Casimir bounds for a Heisenberg magnet on a graph of eight sites and eleven bonds

Site i has spin sᵢ and spin vector Sᵢ (ħ = 1). Enclose the lowest eigenvalue E₀ of
  (a) H = S₁·S₂ + S₂·S₃ + S₂·S₄ + S₃·S₄ + S₃·S₅ + 3S₄·S₅ + S₄·S₆ + S₅·S₆ + S₅·S₇ + S₆·S₇ + S₇·S₈, with all spins 1/2
  (b) H = 2S₁·S₂ + 3S₂·S₃ + S₂·S₄ + S₃·S₄ + 3S₃·S₅ + 2S₄·S₅ + 3S₄·S₆ + S₅·S₆ + S₅·S₇ + 3S₆·S₇ + 2S₇·S₈, with all spins 1/2

Bounds are rounded outwards (lower ones down, upper ones up). Percentages come from the rounded numbers as printed.

(a) Giving each term its own lowest eigenvalue, E₀ ≥ −39/4. Larger blocks can do better, and the addition of angular momenta solves some of them.

If the spins of two groups of sites add up to p ≥ q, the scalar product of their spin vectors is at least −q(p + 1). Allowing stars (a site with some of its neighbours), write H as the sum of the left sides in
  S₄·S₅ ≥ −(1/2)·(3/2) = −3/4
  S₂·(S₁ + S₃) ≥ −(1/2)·2 = −1
  S₄·(S₂ + S₃ + S₅ + S₆) ≥ −(1/2)·3 = −3/2
  S₅·(S₃ + S₄ + S₆ + S₇) ≥ −3/2
  S₇·(S₆ + S₈) ≥ −1
The shared terms add up: 1 + 1 + 1 = 3 for S₄·S₅. So E₀ ≥ −23/4 = −5.75.

Over all pairs of a group with total spin S, Σ Sᵢ·Sⱼ = [S(S+1) − Σ sᵢ(sᵢ+1)]/2. Allowing fully connected groups, write H as the sum of the left sides in
  S₄·S₅ ≥ −3/4
  S₂·(S₁ + S₃ + S₄) ≥ −(1/2)·(5/2) = −5/4
  S₇·(S₅ + S₆ + S₈) ≥ −5/4
  S₃·S₄ + S₃·S₅ + S₄·S₅ ≥ (3/4 − 3·(3/4))/2 = −3/4
  S₄·S₅ + S₄·S₆ + S₅·S₆ ≥ −3/4
Here 1 + 1 + 1 = 3 for S₄·S₅. So E₀ ≥ −19/4 = −4.75. Allowing bipartite blocks (two groups with every bond between them) gains nothing.

For an upper bound, take the state with
  S₂ and S₁ + S₃ (spin 1) coupled to spin 1/2 up, with scalar product −1 and ⟨S₁ᶻ⟩ = ⟨S₃ᶻ⟩ = 1/3, ⟨S₂ᶻ⟩ = −1/6
  S₆ + S₈ (spin 1) and S₇ coupled to spin 1/2 up, with scalar product −1 and ⟨S₆ᶻ⟩ = ⟨S₈ᶻ⟩ = 1/3, ⟨S₇ᶻ⟩ = −1/6
  the singlet S₄·S₅ = −3/4
In a group of sites at its largest spin p, Sᵢ acts as sᵢ/p times the group's spin, and an inner bond gives sᵢsⱼ. The moments follow from a rule: if spins p and q are coupled to total spin S with Sᶻ = S, the first has the mean z component [S(S+1) + p(p+1) − q(q+1)]/(2S + 2). A bond between separate factors of the state gives ⟨Sᵢᶻ⟩⟨Sⱼᶻ⟩. This gives ⟨H⟩ = −1/2 − 1/2 + 3·(−3/4) − 1/2 − 1/2 = −17/4 = −4.25.

Hence −4.75 ≤ E₀ ≤ −4.25, a gap of 12% of the trial energy's depth below the spectrum's mean (at 0). Numerically (uncertified) E₀ ≈ −4.3943, so the lower bound has 71% of the slack.

(b) Term by term, E₀ ≥ −33/2.

Allowing stars, write H as the sum of the left sides in
  S₁·S₂ ≥ −3/4
  S₄·S₆ ≥ −3/4
  S₂·(S₁ + S₃) ≥ −1
  2S₃·(S₂ + S₅) ≥ −2·(1/2)·2 = −2
  S₄·(S₂ + S₃ + S₅ + S₆) ≥ −3/2
  S₅·(S₃ + S₄ + S₆ + S₇) ≥ −3/2
  S₆·(S₄ + S₇) ≥ −1
  2S₇·(S₆ + S₈) ≥ −2
Here 1 + 1 = 2 for S₁·S₂, S₄·S₅; 1 + 1 + 1 = 3 for S₄·S₆; 1 + 2 = 3 for S₂·S₃, S₆·S₇; 2 + 1 = 3 for S₃·S₅. So E₀ ≥ −21/2 = −10.5.

Allowing fully connected groups, write H as the sum of the left sides in
  S₁·S₂ ≥ −3/4
  S₇·S₈ ≥ −3/4
  S₂·(S₁ + S₃ + S₄) ≥ −5/4
  2S₃·(S₂ + S₅) ≥ −2
  2S₆·(S₄ + S₇) ≥ −2
  S₇·(S₅ + S₆ + S₈) ≥ −5/4
  S₃·S₄ + S₃·S₅ + S₄·S₅ ≥ −3/4
  S₄·S₅ + S₄·S₆ + S₅·S₆ ≥ −3/4
Here 1 + 1 = 2 for S₁·S₂, S₇·S₈, S₄·S₅; 1 + 2 = 3 for S₂·S₃; 2 + 1 = 3 for S₃·S₅, S₄·S₆, S₆·S₇. So E₀ ≥ −19/2 = −9.5. Allowing bipartite blocks gains nothing.

For an upper bound, take 2a − b − c + d, where a = (1,2)(3,5)(4,6)(7,8), b = (1,2)(3,5)(4,8)(6,7), c = (1,5)(2,3)(4,6)(7,8), d = (1,8)(2,3)(4,5)(6,7) are products of singlets (↑↓ − ↓↑)/√2. Between two of them, Sᵢ·Sⱼ is −3/4 or 3/4 times the overlap if their bonds link i to j in an odd or even number of steps, and otherwise 0. So
  ⟨a|H|a⟩ = (3/4)(−2 − 3 − 3 − 2) = −15/2
  ⟨a|b⟩ = −1/2, ⟨a|H|b⟩ = (−3/8)(−2 − 3 − 3 − 3 − 2) = 39/8
  ⟨a|c⟩ = −1/2, ⟨a|H|c⟩ = (−3/8)(−2 − 3 − 3 − 3 − 2) = 39/8
  ⟨a|d⟩ = 1/8, ⟨a|H|d⟩ = (3/32)(−2 − 3 − 1 + 1 − 3 − 2 − 3 + 1 − 1 − 3 − 2) = −27/16
  ⟨b|H|b⟩ = (3/4)(−2 − 3 − 3) = −6
  ⟨b|c⟩ = 1/4, ⟨b|H|c⟩ = (3/16)(−2 − 3 − 3 − 3 − 3 − 2) = −3
  ⟨b|d⟩ = −1/4, ⟨b|H|d⟩ = (−3/16)(−2 − 3 − 1 + 1 − 3 − 2 − 3) = 39/16
  ⟨c|H|c⟩ = (3/4)(−3 − 3 − 2) = −6
  ⟨c|d⟩ = −1/4, ⟨c|H|d⟩ = (−3/16)(−3 − 2 − 3 + 1 − 1 − 3 − 2) = 39/16
  ⟨d|H|d⟩ = (3/4)(−3 − 2 − 3) = −6
and ⟨H⟩ = [4·(−15/2) − 4·(39/8) − 4·(39/8) + 4·(−27/16) − 6 + 2·(−3) − 2·(39/16) − 6 − 2·(39/16) − 6]/[4 − 4·(−1/2) − 4·(−1/2) + 4·(1/8) + 1 + 2·(1/4) − 2·(−1/4) + 1 − 2·(−1/4) + 1] = −219/26 ≤ −8.4230.

Hence −9.5 ≤ E₀ ≤ −8.4230, a gap of 13% of the trial energy's depth below the spectrum's mean (at 0). Numerically E₀ ≈ −8.5413, so the lower bound has 89% of the slack.